An electron in a spherical cavity with a metal wall: local-energy bounds

In effective atomic units, H = −½∇² − 2/(16 − r²) acts in the 3D continuum region r < 4, with ψ = 0 at r = 4. The potential is the attraction to the electron's image in the grounded wall. Bound E, the lowest level with ℓ = 2, from both sides. Levels are counted within that sector.

Bounds are rounded outwards (lower ones down, upper ones up). Gaps come from the printed numbers.

Put r = 4x and write the radial function as r² f(x). On 0 < x < 1,
  Hf = [−(x − x³)f″ − (6 − 6x²)f′ − 4x f]/(32x − 32x³).
The boundary condition is f(1) = 0. If f > 0 inside, E lies between the extremes of the local energy e = Hf/f (Barta). For e to stay finite, f needs f′(0) = 0 and f″(1) = −4f′(1).

For f = a₀ + a₁x + a₂x² + a₃x³ that means a₁ = 0, a₀ + a₁ + a₂ + a₃ = 0 and 2a₁ + 5a₂ + 9a₃ = 0, so f = 4 − 9x² + 5x³ = (1 − x)(4 + 4x − 5x²). Then e = (55 + 50x)/(64 + 128x − 16x² − 80x³), which is least near x = 0.42 and greatest at x = 1, so 0.697 ≤ E ≤ 35/32.

Degree 5 allows:
  f = (1 − x)(3 + 3x − 3x² − 3x³ + 2x⁴) = 3 − 6x² + 5x⁴ − 2x⁵,
  f′ = −12x + 20x³ − 10x⁴,
  f″ = −12 + 60x² − 40x³,
  (32x − 32x³)·Hf = 72x − 240x³ + 100x⁴ + 160x⁵ − 92x⁶,
  e = (18 + 36x − 6x² − 23x³)/(24 + 48x − 48x³ − 8x⁴ + 16x⁵).
Expand both polynomials in x^j(1 − x)^(5 − j):
j | numerator | denominator | ratio
0 | 18 | 24 | 0.7500
1 | 126 | 168 | 0.7500
2 | 318 | 432 | 0.7361
3 | 355 | 480 | 0.7396
4 | 170 | 208 | 0.8173
5 | 25 | 32 | 0.7813
The denominators are positive, so f has no other zero and e is a weighted mean of the ratios. Rows 2 and 4, rounded outwards, prove 0.7361 ≤ E ≤ 0.8174. Subdivision sharpens that to 0.7453 ≤ E ≤ 0.7904, with e least near x = 0.28.

Degree 9 does better:
  f = (1 − x)(226 + 226x − 236x² − 237x³ + 107x⁴ + 109x⁵ − 34x⁶ − 26x⁷ + 10x⁸) = 226 − 462x² − x³ + 344x⁴ + 2x⁵ − 143x⁶ + 8x⁷ + 36x⁸ − 10x⁹,
  f′ = −924x − 3x² + 1376x³ + 10x⁴ − 858x⁵ + 56x⁶ + 288x⁷ − 90x⁸,
  f″ = −924 − 6x + 4128x² + 40x³ − 4290x⁴ + 336x⁵ + 2016x⁶ − 720x⁷,
  (32x − 32x³)·Hf = 5564x + 24x² − 17004x³ − 120x⁴ + 20446x⁵ − 580x⁶ − 12610x⁷ + 1900x⁸ + 3600x⁹ − 1220x¹⁰,
  e = (2782 + 5576x − 132x² − 5900x³ − 1445x⁴ + 2720x⁵ + 580x⁶ − 610x⁷)/(3616 + 7232x − 160x² − 7568x³ − 2080x⁴ + 3456x⁵ + 1200x⁶ − 960x⁷ − 256x⁸ + 160x⁹).
Expand both polynomials in x^j(1 − x)^(9 − j):
j | numerator | denominator | ratio
0 | 2782 | 3616 | 0.769358
1 | 30614 | 39776 | 0.769660
2 | 144628 | 187872 | 0.769822
3 | 382992 | 497552 | 0.769753
4 | 623171 | 809760 | 0.769575
5 | 643227 | 835792 | 0.769602
6 | 420334 | 546000 | 0.769842
7 | 168008 | 218368 | 0.769380
8 | 37497 | 48720 | 0.769643
9 | 3571 | 4640 | 0.769612
Rows 0 and 6, rounded outwards, prove 0.769358 ≤ E ≤ 0.769843. Subdivision sharpens that to 0.769358 ≤ E ≤ 0.769704, with e least at x = 0.

The next level in the sector is Δ ≈ 1.54 higher. Polynomials fitted to flatten e about a numerical solution's energy, checked exactly, give:
degree | lower | upper | gap/Δ | seconds
5 | 0.756 | 0.780 | 0.016 | 0.007
7 | 0.76915 | 0.77008 | 6.0e-4 | 0.008
9 | 0.769618 | 0.769634 | 1.0e-5 | 0.01
11 | 0.76962571 | 0.76962588 | 1.1e-7 | 0.02

At E ≈ 0.76963 the eigenfunction's series begins 1 − 2.04x² + 1.52x⁴, and f/226 begins 1 − 2.04x² − 0.00442x³ + 1.52x⁴ + 0.00885x⁵. The printed f of degree 9 has ⟨r⟩ ≈ 2.666, against 2.666 for the eigenfunction (both uncertified). Its bounds are 2.2e-4 Δ apart, while its mean energy agrees with E to 1e-8 Δ.

Local-energy bounds on the lowest level at four values of ℓ:
ℓ | lower | upper
0 | 0.1069 | 0.1070
1 | 0.3936 | 0.3937
2 | 0.7696 | 0.7697
3 | 1.2293 | 1.2294
So E lies above the lowest levels of ℓ = 0 and 1, and below every level of ℓ = 3.